Building a superpotential for a potential that changes its power, one function at a time

In the continuum in three dimensions, H = −∇² + V(r) (ħ = 1, mass ½), with V(r) = 0.5√(1 + r⁴). Bound the lowest level E with ℓ = 0 and with ℓ = 1 by factorizing H. Errors are relative to the kinetic energy.

Bounds are rounded outwards (lower ones down, upper ones up). Errors come from the printed numbers, unless stated otherwise.

For ℓ = 0 and any φ(r), let A = d/dr − 1/r + φ. On reduced radial functions H = A†A + L, where L = V + φ′ + 2φ/r − φ², so E ≥ inf L (Barta), as A†A ≥ 0. If the solution of Au = 0 has a finite norm and energy, it gives the upper bound ⟨L⟩. Maximizing inf L is a convex problem. Of 33 candidate terms, each step adds the one that does best and can be rounded and proved in interval arithmetic, with near ties going to the shorter formula. A few of the others, picked by rank, are compared with it, using unrounded and uncertified optima. The tables give each step's bounds, L at a few radii, and the time to round and prove the lower bound. Errors are measured from the middle of the node count's interval.

1. Alone, r leaves an error of 5.6%. Using r/√(25 + r²) instead would make it 2.0 times as large, and using r/(25 + r²) instead would make it 2.9 times as large. With φ = 0.68r, L = 2.04 − 0.4624r² + 0.5√(1 + r⁴) ≥ 2.23, tightest at r ≈ 1.6. Here u = r exp(−0.34r²).
2. Adding r/(1 + r²) removes 86% of the error. That gain would be 80% as large with r e^(−r²), under 1% with e^(−r) and under 1% with a constant. With φ = 0.706r − 0.113r/(1 + r²), L = 2.118 − 0.498436r² + 0.5√(1 + r⁴) − 0.339/(1 + r²) + 0.159556r²/(1 + r²) + 0.213231r²/(1 + r²)² ≥ 2.2786, tightest at r ≈ 0 and 1.7. Here u = r (1 + r²)^(0.0565) exp(−0.353r²).
3. Adding r/√(0.25 + r²) removes 87% of the error. That gain would be 93% as large with √(2 + r), 74% with 1/√r and 54% with r e^(−2r). With φ = 0.695r − 0.205r/(1 + r²) + 0.0581r/√(0.25 + r²), φ′ = 0.695 + 0.205(1 + r)(r − 1)/(1 + r²)² + 0.1162/(1 + 4r²)^(3/2) and L ≥ 2.28529, tightest at r ≈ 0.54 and 1.6.
4. Adding r e^(−0.04r²) removes 55% of the error. That gain would be 99% as large with r/(25 + r²). With φ = 0.7015r − 0.2r/(1 + r²) + 0.05533r/√(0.25 + r²) − 0.00664r e^(−0.04r²), φ′ = 0.7015 + 0.2(1 + r)(r − 1)/(1 + r²)² + 0.11066/(1 + 4r²)^(3/2) + 0.0002656(2r² − 25)e^(−0.04r²) and L ≥ 2.28584, tightest at r ≈ 0.53, 1.3 and 2.3.

A validated node count gives 2.28628481 < E < 2.28628483, with a kinetic energy near 1.01.
step | lower | error | upper | error | L(0.2) | L(0.78) | L(1.3) | L(2) | L(3) | time
1 | 2.23 | 5.6% | 2.28702 | 0.073% | 2.522 | 2.344 | 2.240 | 2.252 | 2.406 | 10 ms
2 | 2.2786 | 0.76% | 2.286299 | 0.0014% | 2.2865 | 2.2998 | 2.2815 | 2.2798 | 2.2887 | 40 ms
3 | 2.28529 | 0.098% | 2.28628575 | 0.000092% | 2.3033 | 2.28634 | 2.28549 | 2.28568 | 2.2970 | 90 ms
4 | 2.28584 | 0.044% | 2.28628497 | 0.000015% | 2.3023 | 2.28673 | 2.28585 | 2.28593 | 2.28653 | 0.1 s

Refitting without one term multiplies the final unrounded error by 150 (r), 49 (r/(1 + r²)), 17 (r/√(0.25 + r²)) and 2.2 (r e^(−0.04r²)). At step 4 the dual optimum (uncertified), the lowest-energy distribution that these terms can't rule out, puts probabilities 0.186, 0.618 and 0.196 at r ≈ 0.543, 1.31 and 2.38. Its ⟨r⟩ ≈ 1.38 and ⟨V⟩ ≈ 1.27 compare with the true 1.38 and 1.28.

For ℓ = 1, L = V + φ′ + 4φ/r − φ².

1. Alone, r leaves an error of 1.8%. Using r/√(25 + r²) instead would make it 4.0 times as large, and using r/(25 + r²) instead would make it 6.8 times as large. With φ = 0.69r, L = 3.45 − 0.4761r² + 0.5√(1 + r⁴) ≥ 3.602, tightest at r ≈ 1.8. Here u = r² exp(−0.345r²).
2. Adding r/(1 + r²) removes 87% of the error. That gain would be 88% as large with r e^(−r). With φ = 0.7071r − 0.08r/(1 + r²), L = 3.5355 − 0.49999041r² + 0.5√(1 + r⁴) − 0.4/(1 + r²) + 0.113136r²/(1 + r²) + 0.1536r²/(1 + r²)² ≥ 3.6295, tightest at r ≈ 1.5. Here u = r² (1 + r²)^(0.04) exp(−0.35355r²).
3. Adding √r removes 85% of the error. That gain would be 93% as large with r/√(0.25 + r²). With φ = 0.692r − 0.122r/(1 + r²) + 0.034√r, L = 0.153/√r + 3.46 − 0.001156r − 0.047056r^(3/2) − 0.478864r² + 0.5√(1 + r⁴) − 0.61/(1 + r²) + 0.008296r^(3/2)/(1 + r²) + 0.168848r²/(1 + r²) + 0.229116r²/(1 + r²)² ≥ 3.6329, tightest at r ≈ 1.3 and 2.5.

A validated node count gives 3.63347989 < E < 3.63347990, with a kinetic energy near 1.73.
step | lower | error | upper | error | L(0.6) | L(1.2) | L(1.8) | L(2.4) | L(3) | time
1 | 3.602 | 1.8% | 3.63375 | 0.016% | 3.810 | 3.641 | 3.603 | 3.631 | 3.693 | 10 ms
2 | 3.6295 | 0.23% | 3.6334822 | 0.00013% | 3.6526 | 3.6321 | 3.6307 | 3.6352 | 3.6389 | 50 ms
3 | 3.6329 | 0.034% | 3.63348012 | 0.000013% | 3.63758 | 3.63298 | 3.63338 | 3.63293 | 3.63417 | 80 ms

At step 3 the dual optimum (uncertified), the lowest-energy distribution that these terms can't rule out, puts probabilities 0.5764 and 0.4236 at r ≈ 1.295 and 2.499. Its ⟨r⟩ ≈ 1.81 and ⟨V⟩ ≈ 1.90 compare with the true 1.81 and 1.91.

These factorizations alone put the excitation energy between 1.3466 and 1.3477.